Ising model on the Cairo pentagonal lattice, with J₁, J₂, J₄, J₆ and h

The infinite Cairo pentagonal lattice has sites (0,0), (4,4) of type A and (1,−3), (−3,−1), (3,1), (−1,3) of type B, repeated with periods (8,0) and (0,8), with metric R² = x² + y². Each site has a spin σ = ±1, and H = Σ J σᵢσⱼ − Σ h σᵢ, counting each pair once, with couplings labelled by symmetry class.

class | R² | example | pairs per site
1 | 8 | (5,−1) to (3,1), B–B | 1/3
2 | 10 | (0,0) to (3,1), A–B | 4/3
4 | 26 | (0,0) to (1,5), A–B | 4/3
6 | 40 | (−3,−1) to (3,1), B–B | 2/3

Bound the ground-state energy per site, E₀, for (J₁, J₂, J₄, J₆, h) = (5, −2, 1, 1, 3), (4, 1, 2, 3, 1) and (−12, −10, 7, 7, 8).

With spatial averages M = ⟨σ⟩ and C = ⟨σᵢσⱼ⟩, the energy per site is E = (1/3)J₁C₁ + (4/3)J₂C₂ + (4/3)J₄C₄ + (2/3)J₆C₆ − (1/3)hM_A − (2/3)hM_B. An inequality that holds in every state of a small cluster can be averaged over all the cluster's symmetry images. That makes it a linear constraint on these moments in any configuration, periodic or not. Below, a, b, c, … are the values on a cluster's sites, in order, and brackets give the classes of their pairs. Each step adds a constraint that the last optimum violates, and minimizes E again. The steps were picked from a wider search, with the final certificate known.

For (5, −2, 1, 1, 3), E = −M_A − 2M_B + (5/3)C₁ − (8/3)C₂ + (4/3)C₄ + (2/3)C₆. Term by term, E ≥ −28/3 at the moments (M_A, M_B, C₁, C₂, C₄, C₆) = (1, 1, −1, 1, −1, −1).
On the pair a (0,0), b (1,5) [types AB; in class 4], L₁ = ⟨(1−a)(1−b)⟩ = 1 − M_A − M_B + C₄ ≥ 0. It was −2 at the last optimum; now linear programming gives E ≥ −22/3 at (−1, 1, −1, 1, −1, −1).
On (5,−1), (3,1) [types BB; in class 1], L₂ = ⟨(1−a)(1−b)⟩ = 1 − 2M_B + C₁ ≥ 0. It was −2; now E ≥ −19/3 at (0, 0, −1, 1, −1, −1).
On the straight row a (−3,−1), b (0,0), c (3,1) [types BAB; ab, bc in class 2; ac in 6], ⟨(a−b+c)²⟩ = 3 − 4C₂ + 2C₆ ≥ 1, as the sum is odd, so L₃ = 1 − 2C₂ + C₆ ≥ 0. It was −2; now E ≥ −5 at (0, 0, −1, 1, −1, 1).
On a (4,4), b (3,1), c (0,0), d (−1,3) [types ABAB; ab, bc, cd in 2; da in 4], one of a = b, b = c, c = d, d ≠ a must fail. Their failure rates obey 3(1 − C₂)/2 + (1 + C₄)/2 ≥ 1, or L₄ = 2 − 3C₂ + C₄ ≥ 0. It was −2; now E ≥ −38/9 at (1, 0, −1, 2/3, 0, 1/3).
On (0,0), (3,1) [types AB; in class 2], L₅ = ⟨(1−a)(1+b)⟩ = 1 − M_A + M_B − C₂ ≥ 0. It was −2/3; now E ≥ −25/6 at (1/2, 0, −1, 1/2, −1/2, 0).
On (1,−3), (−1,3), (1,5) [types BBB; bc in 1; ab in 6; ac in a further class 9, with R² = 64], (a+b+c)² ≥ 1 gives 1 + C₁ + C₆ + C₉ ≥ 0. On a (1,−3), b (0,0), c (−5,1), d (3,1), e (1,5) [types BABBB; ab, bd in 2; ad, de in a further class 3, with R² = 20; bc, be in 4; ac, ce in a further class 7, with R² = 52; ae, cd in 9], ⟨(2b+c+e−a−d−1)²⟩ = 9 − 4M_A − 8C₂ + 8C₄ − 4C₉ ≥ 1, so 2 − M_A − 2C₂ + 2C₄ − C₉ ≥ 0. Adding these two cancels C₉ and leaves L₆ = 3 − M_A + C₁ − 2C₂ + 2C₄ + C₆ ≥ 0. It was −1/2; now E ≥ −106/27 at (5/9, 1/9, −7/9, 5/9, −1/3, 1/9).
On (3,1), (−1,3), (1,5) [types BBB; bc in 1; ab, ac in 3], (b+c−a)² ≥ 1 gives 1 + C₁ − 2C₃ ≥ 0. On the centred square a (1,−3), b (−3,−1), c (0,0), d (3,1), e (−1,3) [types BBABB; ac, bc, cd, ce in 2; ab, ad, be, de in 3; ae, bd in 6], ⟨(a+b−2c+d+e+1)²⟩ = 9 − 4M_A + 8M_B − 16C₂ + 4C₆ + 8C₃ ≥ 1, so 2 − M_A + 2M_B − 4C₂ + C₆ + 2C₃ ≥ 0. Adding these two cancels C₃ and leaves L₇ = 3 − M_A + 2M_B + C₁ − 4C₂ + C₆ ≥ 0. It was −2/9; now E ≥ −58/15 at (7/15, 2/15, −11/15, 8/15, −2/5, 1/15).
On (0,0), (3,1), (1,5) [types ABB; ab in 2; bc in 3; ac in 4], (a−b+c)² ≥ 1 gives 1 − C₂ + C₄ − C₃ ≥ 0. On the centred square a (1,−3), b (−3,−1), c (0,0), d (3,1), e (−1,3) [types BBABB; ac, bc, cd, ce in 2; ab, ad, be, de in 3; ae, bd in 6], ⟨(a+b−2c+d+e+1)²⟩ = 9 − 4M_A + 8M_B − 16C₂ + 4C₆ + 8C₃ ≥ 1, so 2 − M_A + 2M_B − 4C₂ + C₆ + 2C₃ ≥ 0. Adding these two with weights 2 and 1 cancels C₃ and leaves L₈ = 4 − M_A + 2M_B − 6C₂ + 2C₄ + C₆ ≥ 0. It was −2/15; now E ≥ −23/6 at (1/2, 1/8, −3/4, 1/2, −3/8, 0).
The certificate is E + 23/6 = (1/3)L₁ + (5/4)L₂ + (1/4)L₆ + (1/6)L₇ + (1/4)L₈, in which no term is negative. From above, a search of periodic cells suggests σ = −1 only at (1,−11), (5,−9), (1,−3), (−3,−1), (0,0), (−13,1), (3,1), (−9,3), (−1,3), (−12,4), with periods (8,8), (16,−16) (24-site cell). Per cell 8 of 8, 8 of 32, 24 of 32 and 4 of 16 pairs are antiparallel, and the moments are (1/2, 0, −1, 1/2, −1/2, 1/2), so E₀ = −23/6.
Relative to the ordering energy (a uniformly random configuration’s energy minus this one’s), 23/6, the gap went 143%, 91%, 65%, 30%, 10%, 8.7%, 2.4%, 0.87%, 0, and dropping one constraint reopens it to 4.3% (L₁), 39% (L₂), 4.3% (L₆), 0.87% (L₇) or 0.87% (L₈). The simpler choice of σ = −1 only where 4x − y ≡ 0, 4, 5, 7, 11, 15, 17 mod 24 (18-site cell) has moments (1/3, 1/6, −2/3, 1/2, −1/2, 0), so the certificate's nonzero term is L₇ = 1/3, and it lies (1/6)·(1/3) = 1/18 above the lower bound.

For (4, 1, 2, 3, 1), E = −(1/3)M_A − (2/3)M_B + (4/3)C₁ + (4/3)C₂ + (8/3)C₄ + 2C₆. With L₁ to L₈, E ≥ −22/3 at (0, 0, −1, −1, −1, −1).
On (5,−1), (0,0), (3,1) [types BAB; ac in 1; bc in 2; ab in 4], (a+b+c)² ≥ 1 gives L₉ = 1 + C₁ + C₂ + C₄ ≥ 0. It was −2; now E ≥ −5 at (−1, 1, 1, −1, −1, −1).
On (−3,−1), (3,1) [types BB; in class 6], L₁₀ = ⟨(1−a)(1−b)⟩ = 1 − 2M_B + C₆ ≥ 0. It was −2; now E ≥ −14/3 at (0, 0, 0, 0, −1, −1).
On a (0,0), b (−1,3), c (4,4), d (5,−1) [types ABAB; ab in 2; bc, cd, da in 4], one of a = b, b ≠ c, c ≠ d, d ≠ a must fail. Their failure rates obey (1 − C₂)/2 + 3(1 + C₄)/2 ≥ 1, or L₁₁ = 2 − C₂ + 3C₄ ≥ 0. It was −1, but (0, 0, 1, −1, −1, −1) still reaches −14/3.
On the sites of L₃, (a+b+c)² ≥ 1 gives L₁₂ = 1 + 2C₂ + C₆ ≥ 0. It was −2; now E ≥ −13/3 at (1/3, 0, −1/3, 0, −2/3, −1).
On a (8,0), b (7,−5), c (1,−3), d (−1,3), e (0,8), f (5,7), g (3,1) [types ABBBABB; ab, de, ef, ga in 4; bc, cd, fg in 6], one of a ≠ b, b ≠ c, c ≠ d, d ≠ e, e ≠ f, f ≠ g, g ≠ a must fail. Their failure rates obey 4(1 + C₄)/2 + 3(1 + C₆)/2 ≥ 1, or L₁₃ = 5 + 4C₄ + 3C₆ ≥ 0. It was −2/3; now E ≥ −25/6 at (1/2, 0, −1/2, 0, −1/2, −1).
On a (−1,−5), b (1,−3), c (−3,−1), d (5,−1), e (0,0), f (−5,1), g (3,1), k (−1,3), l (1,5) [types BBBBABBBB], add these lines, whose means follow the arrows:
  −2e → −2M_A
  2(b + c + g + k) − (a + d + f + l) → 4M_B
  ab + cf + dg + kl → 4C₁
  −(be + ce + eg + ek) → −4C₂
  2(ae + de + ef + el) → 8C₄
  4(bk + cg) → 8C₆
  bc + bg + ck + gk − (ac + bd + fk + gl) → 0, in class 3
  ad + af + dl + fl − (ag + bf + cl + dk) → 0, in class 7
Over 2⁹ states the least sum is −14, so L₁₄ = 7 − M_A + 2M_B + 2C₁ − 2C₂ + 4C₄ + 4C₆ ≥ 0. It was −1/2; now E ≥ −331/81 at (11/27, 1/27, −11/27, −1/27, −5/9, −25/27).
On the sites of L₁₄, add:
  −2e → −2M_A
  −(a + b + c + d + f + g + k + l) → −8M_B
  ab + cf + dg + kl → 4C₁
  2(be + ce + eg + ek) → 8C₂
  2(ae + de + ef + el) → 8C₄
  4(bk + cg) → 8C₆
  bc + bg + ck + gk − (ac + bd + fk + gl) → 0, in class 3
  ad + af + dl + fl − (ag + bf + cl + dk) → 0, in class 7
Over 2⁹ states the least sum is −14, so L₁₅ = 7 − M_A − 4M_B + 2C₁ + 4C₂ + 4C₄ + 4C₆ ≥ 0. It was −4/9; now E ≥ −4 at (0, 0, −1/2, 0, −1/2, −1).
The certificate is E + 4 = (2/3)L₉ + (1/12)L₁₀ + (1/12)L₁₂ + (1/6)L₁₃ + (5/36)L₁₄ + (7/36)L₁₅. Take σ = −1 only at (5,−9), (7,−5), (0,0), (3,1), (11,1), (−9,3), (−1,3), (7,3), (−4,4), (4,4), (−3,7), (0,8), with periods (8,8), (16,−16) (24-site cell). Per cell 6 of 8, 16 of 32, 24 of 32 and 16 of 16 pairs are antiparallel, which matches the optimum, so E₀ = −4.
Relative to the ordering energy, 4, the gap went 83%, 25%, 17%, 17%, 8.3%, 4.2%, 2.2%, 0, and dropping one constraint reopens it to 13% (L₉), 2.8% (L₁₃), 2.1% (L₁₄) or 2.2% (L₁₅). Dropping just L₁₀ or L₁₂ costs nothing. As C₁ = −1/2 + L₉ + (5/8)L₁₀ + (1/8)L₁₂ − (1/4)L₁₃ + (5/24)L₁₄ − (5/24)L₁₅, any configuration within ε of E₀ has −1/2 − (3/2)ε ≤ C₁ ≤ −1/2 + (15/2)ε.

For (−12, −10, 7, 7, 8), E = −(8/3)M_A − (16/3)M_B − 4C₁ − (40/3)C₂ + (28/3)C₄ + (14/3)C₆. With L₁ to L₁₅, E ≥ −18 at (0, 1/2, 1, 1/2, −1/2, 0).
On the sites of L₉, (a+b−c)² ≥ 1 gives L₁₆ = 1 − C₁ − C₂ + C₄ ≥ 0. It was −1; now E ≥ −14 at (0, 1/2, 0, 1/2, −1/2, 0).
On the sites of L₁₄, add:
  −2e → −2M_A
  −(a + d + f + l) → −4M_B
  −2(ab + cf + dg + kl) → −8C₁
  −3(be + ce + eg + ek) → −12C₂
  3(ae + de + ef + el) → 12C₄
  bk + cg → 2C₆
  bc + bg + ck + gk − (ac + bd + fk + gl) → 0, in class 3
  ad + af + dl + fl − (ag + bf + cl + dk) → 0, in class 7
Over 2⁹ states the least sum is −12, so L₁₇ = 6 − M_A − 2M_B − 4C₁ − 6C₂ + 6C₄ + C₆ ≥ 0. It was −1; now E ≥ −658/51 at (1/17, 7/17, −3/17, 7/17, −9/17, −3/17).
On a (−3,−1), b (5,−1), c (0,0), d (3,1), e (−1,3), f (−4,4), g (4,4), k (1,5), l (5,7), m (0,8) [types BBABBAABBA], add:
  −(c + f + g + m) → −4M_A
  −(a + l) − 2b → −4M_B
  −2(bd + ek) → −4C₁
  −(ac + ce + ef + gk + gl + km) − 2(cd + dg) → −10C₂
  2(bc + bg) + af + ck + eg + em + fk + lm → 10C₄
  ad + dl → 2C₆
Over 2¹⁰ states the least sum is −10, so L₁₈ = 5 − 2M_A − 2M_B − 2C₁ − 5C₂ + 5C₄ + C₆ ≥ 0. It was −8/17; now E ≥ −62/5 at (−7/25, 11/25, −3/25, 11/25, −13/25, −3/25).
On the sites of L₅, L₁₉ = ⟨(1+a)(1−b)⟩ = 1 + M_A − M_B − C₂ ≥ 0. It was −4/25; now E ≥ −482/39 at (−3/13, 5/13, −1/13, 5/13, −7/13, −3/13).
On a (1,−3), b (−3,−1), c (5,−1), d (0,0), e (3,1), f (−1,3), g (7,3), k (−4,4), l (4,4), m (1,5), o (5,7), p (0,8) [types BBBABBBAABBA], add:
  −4(k + p) → −8M_A
  −4(a + b + f + g + m + o) → −24M_B
  −8(ce + fm) → −16C₁
  −4(bd + fk + lo + mp) − 5(ad + df + gl + lm) − 8(de + el) → −52C₂
  8(cd + cl) + 4(bk + dm + fl + fp + km + op) → 40C₄
  5(af + gm) + 4(be + eo) → 18C₆
  ab + ae + bf + ef + eg + em + go + mo − 4(ac + cg) → 0, in class 3
Over 2¹² states the least sum is −50, so L₂₀ = 25 − 4M_A − 12M_B − 8C₁ − 26C₂ + 20C₄ + 9C₆ ≥ 0. It was −12/13; now E ≥ −73/6 at (0, 1/2, 1/8, 1/2, −1/4, 0).
The certificate is E + 73/6 = (11/8)L₃ + (5/12)L₁₀ + (1/6)L₁₇ + (5/6)L₁₈ + (5/24)L₂₀. Take σ = −1 only at (5,−9), (−8,−8), (8,−8), (−5,−7), (−9,−5), (12,−4), (1,−3), (13,−1), (0,0), (3,1), (7,3), (−4,4), (4,4), (−7,5), (−3,7), (0,8), (11,9), (−1,11), (12,12), (9,13), with periods (24,0), (0,24) (54-site cell). Per cell 12 of 18, 24 of 72, 56 of 72 and 24 of 36 pairs are antiparallel, and the moments are (1/9, 1/3, −1/3, 1/3, −5/9, −1/3), so −73/6 ≤ E₀ ≤ −322/27. The gap, (1/6)·(8/9) + (5/24)·(4/9) = 13/54, comes from L₁₇ = 8/9 and L₂₀ = 4/9. The search did not close it.
Relative to the ordering energy, 322/27, the gap went 51%, 17%, 8.2%, 4.0%, 3.6%, 2.0%, and dropping one constraint widens it to 12% (L₃), 4.3% (L₁₀), 2.5% (L₁₇), 4.3% (L₁₈) or 3.6% (L₂₀). The simpler choice of σ = −1 only where 4x − y ≡ 0, 4, 5, 11, 17 mod 24 (18-site cell) has moments (1/3, 1/2, 0, 1/2, −1/6, 0), so the certificate's nonzero terms are L₁₇ = 2/3 and L₂₀ = 4/3, and it lies (1/6)·(2/3) + (5/24)·(4/3) = 7/18 above the lower bound.

The searches whose results were kept took 2 s.